Whole electrons as constraints: the borylmethyl anion (H₂BCH₂⁻) as the B–C bond stretches, (8e, 8o)

The model geometry is planar C2v, with these bond lengths in Å: B–C 1.46; C–H1, C–H2 1.10; B–H3, B–H4 1.24. Angles: H1–C–B 124°, H3–B–C 122°. From there B–C is set to r = 1.46, 2.9, 3.6 and 4.7 Å, the pieces moving rigidly. At each point H is the Coulomb Hamiltonian of 8 electrons in the 8 active orbitals of a ¹A₁ CASSCF/def2-SVP solution, with 4 inner orbitals (3 a₁, 1 b₂) kept full. This finite model is defined by its integrals in double precision, and its lower bounds say nothing about the continuum.

The active orbitals are rotated to diagonalize their Löwdin population on one side of the bond, A (C, H1 and H2), assigned to A if that exceeds ½, and made natural within each side. At 4.7 Å, A has orbitals 1 and 2 of these (C2v labels):
1 (a₁): on C; C 2p 72%, C 2s 25%
2 (b₁): C 2pπ
3 (a₁): σ(B–H); H3/H4 1s 53%, B 2s 40%
4 (b₂): σ(B–H); H3/H4 1s 54%, B 2p 46%
5 (b₁): B 2pπ
6 (a₁): on B; B 2p 68%, B 2s 26%
7 (a₁): σ*(B–H); H3/H4 1s 45%, B 2s 33%
8 (b₂): σ*(B–H); B 2p 53%, H3/H4 1s 45%

E(r) is H's lowest singlet eigenvalue, in millihartree (mEh) from −64.850 hartree, and the stretching energy is E(4.7 Å) − E(1.46 Å). Do the density-matrix lower bounds share out fractions of an electron, and what does it buy to forbid that?

Energy bounds are rounded outwards (lower ones down, upper ones up). The gaps and percentages that follow come from the printed numbers.

⟨H⟩ is linear in the one- and two-electron density matrices (the moments), so its minimum under conditions that every state obeys is a lower bound, here certified in interval arithmetic. The minimizing moments are called the optimum. With annihilators a, occupations n = a†a and their total N, ⟨B†B⟩ ≥ 0 for any linear combination B of monomials aa (D), a†a† (Q) or a†a (G). For aaa (T1) or a†aa (T2), the three-electron terms cancel in ⟨B†B + BB†⟩ ≥ 0. The moments are spin-invariant, and obey the sum rules ⟨X(N − 8)⟩ = ⟨XS_z⟩ = 0 for X = 1 or a†a.

A count K, meaning a sum of occupations with integer coefficients, has integer eigenvalues, so ⟨(K − j)(K − j − 1)⟩ ≥ 0 for every whole j. This cut is linear in the moments. It says that if ⟨K⟩ has the fractional part f, then K's variance is at least f(1 − f), where G only asks for 0.

Full CI gives a numerically exact trial state Ψ, and a stretching energy of 237.386 mEh. Each lower bound below is followed by its gap to the trial energy, as a share of that. N_A counts the active electrons on A, and is listed by its mean and variance (rounded and uncertified). A ! marks a variance that no state could have.
r | E ≤ | N_A in Ψ | E ≥ by DQG | its N_A | E ≥ by DQG+T1+T2 | its N_A
1.46 Å | −0.382 | 2.315, 0.647 | −10.97 (4.5%) | 2.314, 0.627 | −0.557 (0.074%) | 2.315, 0.646
2.9 Å | 197.13 | 2.242, 0.237 | 177.92 (8.1%) | 2.287, 0.188 ! | 195.02 (0.89%) | 2.257, 0.219
3.6 Å | 227.537 | 2.101, 0.103 | 207.55 (8.4%) | 2.205, 0.079 ! | 224.14 (1.4%) | 2.168, 0.084 !
4.7 Å | 237.004 | 2.009, 0.009 | 216.1 (8.8%) | 2.190, 0.011 ! | 230.62 (2.7%) | 2.158, 0.008 !
So at 4.7 Å, DQG and DQG+T1+T2 share the charge between the sides as no state or mixture of states could.

At 4.7 Å, Ψ has the leading weights |11221100⟩ 0.967, |21221000⟩ 0.0085, |11111111⟩ 0.0064, |11201102⟩ 0.0034 (digits are occupations), and the mean occupations 1.01, 1.00, 1.98, 1.98, 1.00, 0.99, 0.02, 0.02. The DQG optimum has 1.13, 1.06, 1.97, 1.96, 0.83, 0.99, 0.03, 0.03. A search over coefficients 0 and ±1 now adds, at first one at a time, cuts that are violated by over 0.001 (n with no arrow counts both spins). Each line describes the optimum under the cuts above it, only the first few are shown, and a sum marked ≈ was taken before rounding. From DQG, each line's cut is the best of up to six tried, except an opening one for N_A.

From DQG, where E ≥ 216.1:
K = N_A = n₁ + n₂ has the mean 1.125 + 1.065 ≈ 2.190 and, from its terms' variances and covariances, the variance 0.110 + 0.067 + 2(−0.083) ≈ 0.011, below 0.190×0.810 = 0.154 (in Ψ, 2.009 and 0.009). Imposing ⟨(K − 2)(K − 3)⟩ ≥ 0 gives E ≥ 226.33, with 49% of the gap closed.
K = n₄↑ + n₅↓ + n₈↑ has the mean 1.4935 and the variance 0.2442, below 0.4935×0.5065 = 0.2500 (in Ψ, 1.4974 and 0.2590). Imposing ⟨(K − 1)(K − 2)⟩ ≥ 0 gives E ≥ 226.50, with 50% of the gap closed so far.
K = n₃↑ + n₅↑ + n₈↓ − n₃↓ − n₈↑ has the mean 0.4963 and the variance 0.2423, below 0.4963×0.5037 = 0.2500 (in Ψ, 0.4999 and 0.2675). Imposing ⟨K(K − 1)⟩ ≥ 0 gives E ≥ 226.61, with 50% of the gap closed so far.
K = n₃↑ + n₄↑ + n₅ + n₇↑ has the mean 2.9794 and the variance 0.0160, below 0.9794×0.0206 = 0.0202 (in Ψ, 2.9900 and 0.0125). Imposing ⟨(K − 2)(K − 3)⟩ ≥ 0 gains next to nothing.

From DQG+T1+T2, where E ≥ 230.62:
K = N_A = n₁ + n₂ has the mean 2.158 and the variance 0.008, below 0.158×0.842 = 0.133 (in Ψ, 2.009 and 0.009). Imposing ⟨(K − 2)(K − 3)⟩ ≥ 0 gives E ≥ 236.654, with 95% of the gap closed.

At 2.9 Å, the orbitals are 1 [on C, a₁], 2 [C 2pπ, b₁], 3 [σ(B–H), a₁], 4 [σ(B–H), b₂], 5 [B 2pπ, b₁], 6 [on B, a₁], 7 [σ*(B–H), a₁] and 8 [σ*(B–H), b₂], with the first 2 on A. Ψ has the leading weights |11221100⟩ 0.681, |21221000⟩ 0.222, |12220100⟩ 0.029, |01221200⟩ 0.021, and the mean occupations 1.21, 1.03, 1.98, 1.97, 0.97, 0.79, 0.02, 0.02. The DQG optimum has 1.23, 1.06, 1.97, 1.97, 0.93, 0.79, 0.03, 0.03.

From DQG, where E ≥ 177.92:
K = N_A = n₁ + n₂ has the mean 2.287 and the variance 0.188, below 0.287×0.713 = 0.205 (in Ψ, 2.242 and 0.237). Imposing ⟨(K − 2)(K − 3)⟩ ≥ 0 gives E ≥ 178.07, with 0.8% of the gap closed.
K = n₁ + n₆ + n₈↑ − n₂ − n₅ has the mean 0.046 and the variance 0.011, below 0.046×0.954 = 0.044 (in Ψ, 0.015 and 0.030). Imposing ⟨K(K − 1)⟩ ≥ 0 gives E ≥ 178.17, with 1.3% of the gap closed so far.
K = n₂↓ + n₃↓ + n₅↓ − n₁↑ − n₆↑ has the mean 0.970 and the variance 0.016, below 0.970×0.030 = 0.029 (in Ψ, 0.987 and 0.017). Imposing ⟨K(K − 1)⟩ ≥ 0 gives E ≥ 178.28, with 1.9% of the gap closed so far.
K = n₂↑ + n₃↑ + n₄↑ − n₃↓ − n₄↓ has the mean 0.5259 and the variance 0.2398, below 0.5259×0.4741 = 0.2493 (in Ψ, 0.5154 and 0.2542). Imposing ⟨K(K − 1)⟩ ≥ 0 gives E ≥ 178.34, with 2.2% of the gap closed so far.

The lower bounds after up to 26 such cuts each (at most 12 a round), with the share of each gap that the cut for N_A alone closes, and that all of them close (– if the search found none violated by over 0.001 at the start, or there was no gap):
r | DQG and cuts | N_A alone | all cuts | DQG+T1+T2 and cuts | N_A alone | all cuts
1.46 Å | −10.70 (4.3%) | – | 2.6% | −0.557 (0.074%) | – | –
2.9 Å | 178.49 (7.9%) | 0.8% (E ≥ 178.07) | 3.0% | 195.02 (0.89%) | – | –
3.6 Å | 212.03 (6.5%) | 21% (E ≥ 211.69) | 22% | 225.694 (0.78%) | 46% (E ≥ 225.694) | 46%
4.7 Å | 226.74 (4.3%) | 49% (E ≥ 226.33) | 51% | 236.654 (0.15%) | 95% (E ≥ 236.654) | 95%

At 4.7 Å, DQG with cuts (7.5 s, the whole search included) is still looser than DQG+T1+T2 without (2.2 s). In this orbital space the stretching energy is at least 216.1 − (−0.382) = 216.482 mEh by DQG, and at least 236.654 − (−0.382) = 237.036 by DQG+T1+T2 and cuts.